31 particles with the image-screened repulsion 1/r − 1/√(r² + 1) in a periodic 2D cell

31 identical classical particles lie in a periodic cell of area 31, which is a √3 : 2 rectangle. They and their images interact by v(r) = 1/r − 1/√(r² + 1). Enclose e₀, the least value of the energy per particle e.

Bounds, including those on the frustration, are rounded outwards (lower ones down, upper ones up). Gaps come from the printed bounds.

The edges are 5.181, 5.983, and the wave exp(2πik·x) with indices (n₁ n₂) has k² = q/107.387, where q = 4n₁² + 3n₂². Take Ewald's split v = s + w with s = ∫ exp(−τr²) (1 − exp(−τ)) dτ/√(πτ) over τ > π, and let a hat denote the Fourier transform. Then e = b + ½ Σ s(r) + ½ Σ m ŵ(k). The first sum is over a particle's partners and images, averaged over particles, and the second over k ≠ 0, with m = |Σ exp(2πik·x)|²/961. The constant is b = [ŵ(0) − w(0)]/2 = 1.64042. Both sums are nonnegative, so e₀ ≥ 1.6404.

A Bravais lattice fits if its reciprocal basis has integer indices with determinant ±31. The best found are:
basis | q | first three r (partners) | ½ Σ s | ½ Σ m ŵ | e, at most
(3 5) (5 −2) | 111, 112 | 1.017 (2), 1.021 (2), 1.232 (2) | 0.02203 | 0.02063 | 1.68308
(5 −1) (1 6) | 103, 112 | 0.979 (2), 1.021 (2), 1.402 (2) | 0.02462 | 0.02298 | 1.68802
(4 −3) (5 4) | 91, 148 | 0.921 (2), 1.174 (2), 1.186 (2) | 0.0275 | 0.0255 | 1.6935
(2 −5) (5 3) | 91, 127 | 0.921 (2), 1.087 (2), 1.392 (2) | 0.0286 | 0.0266 | 1.6957
The best of 304 numerical descents is lower by 0.00060. A particle's nearest partners average 0.19 at 0.93–0.94, 0.52 at 0.98–0.99, 0.39 at 1.00–1.01, 1.81 at 1.02–1.07, 2.19 at 1.09–1.13 and 0.13 at 1.15, and its verified energy gives e₀ ≤ 1.68248.

Following Delsarte and Yudin, move a function g(x) = Σ g_k cos(2πk·x)/31 from the first sum to the second. Both stay nonnegative if g lies below s summed over images and g_k ≥ −ŵ(k), and the bound rises by [g₀ − g(0)]/2. Linear programs find g, and Taylor bounds on boxes prove the inequality. Gaps are relative to the 0.0421 between b and the upper bound. Unused waves have g_k = 0, so their ½ Σ m ŵ is dropped, which is listed for the best trial on the same scale. The relaxed (dual) optimum can give an unused wave an impossible m ≤ −0.002, and the first with k² < 5.5 is named.
q up to | waves | lower bound | gap | dropped | violated | seconds
36 | 32 | 1.6444 | 90% | 48% | m(3 1) = −0.31 | 0.2
67 | 64 | 1.6556 | 64% | 47% | m(0 5) = −0.72 | 0.3
112 | 110 | 1.6626 | 47% | 23% | m(5 4) = −0.014 | 0.5
228 | 210 | 1.67829 | 10% | under 0.1% | m(0 9) = −0.17 | 0.4
351 | 322 | 1.67899 | 8.3% | under 0.1% | m(0 11) = −0.13 | 0.8
532 | 488 | 1.67903 | 8.2% | under 0.1% | m(7 11) = −0.074 | 1.6
So 1.67903 ≤ e₀ ≤ 1.68248.

Some waves of the best certificate, with m averaged over those related by symmetry (uncertified; 0 means zero within the solvers' tolerance):
indices | number | q | k | ŵ | ŵ + g_k | m, relaxed | m, trial
(0 1) | 2 | 3 | 0.167 | 1.96 | 2.00 | 0 | 4×10⁻⁶
(1 0) | 2 | 4 | 0.193 | 1.72 | 1.77 | 0 | 4×10⁻⁵
(1 1) | 4 | 7 | 0.255 | 1.27 | 1.30 | 0 | 5×10⁻⁷
(3 2) | 4 | 48 | 0.669 | 0.121 | 0.103 | 0 | 0.0016
(2 5) | 4 | 91 | 0.921 | 0.0206 | 0.00580 | 0 | 0.013
(4 3) | 4 | 91 | 0.921 | 0.0206 | 0.00528 | 0 | 0.0047
(5 0) | 2 | 100 | 0.965 | 0.0147 | 0.00011 | 0 | 0.0001
(5 1) | 4 | 103 | 0.979 | 0.0131 | 0 | 0.0097 | 0.00058
(0 6) | 2 | 108 | 1.003 | 0.0109 | 0 | 0.14 | 0.55
(3 5) | 4 | 111 | 1.017 | 0.00972 | 0 | 0.075 | 0.030
(1 6) | 4 | 112 | 1.021 | 0.00936 | 0 | 0.091 | 0.034
(4 4) | 4 | 112 | 1.021 | 0.00936 | 0 | 0.089 | 0.066
(5 2) | 4 | 112 | 1.021 | 0.00936 | 0 | 0.14 | 0.0089
(2 6) | 4 | 124 | 1.075 | 0.00604 | 0 | 0.23 | 0.013
(5 3) | 4 | 127 | 1.087 | 0.00542 | 0 | 0.38 | 0.78
(4 5) | 4 | 139 | 1.138 | 0.00352 | 0 | 0.18 | 0.011
(3 6) | 4 | 144 | 1.158 | 0.00295 | 0.00036 | 0 | 0.0020
(6 0) | 2 | 144 | 1.158 | 0.00295 | 0 | 0.17 | 0.0003
(0 7) | 2 | 147 | 1.170 | 0.00265 | 0 | 0.15 | 0.069
(6 1) | 4 | 147 | 1.170 | 0.00265 | 0 | 0.064 | 0.00066
(5 4) | 4 | 148 | 1.174 | 0.00256 | 4.6×10⁻⁵ | 0 | 0.019
Over all waves, and from unrounded values, the trial's ½ Σ (ŵ + g_k) m is 51% of the gap, with 9% from (3 2), and its pairs' s − g is the rest.

The infinite triangular crystal has e = 1.67780. This cell provably frustrates it, by between 0.0012 and 0.0047 per particle.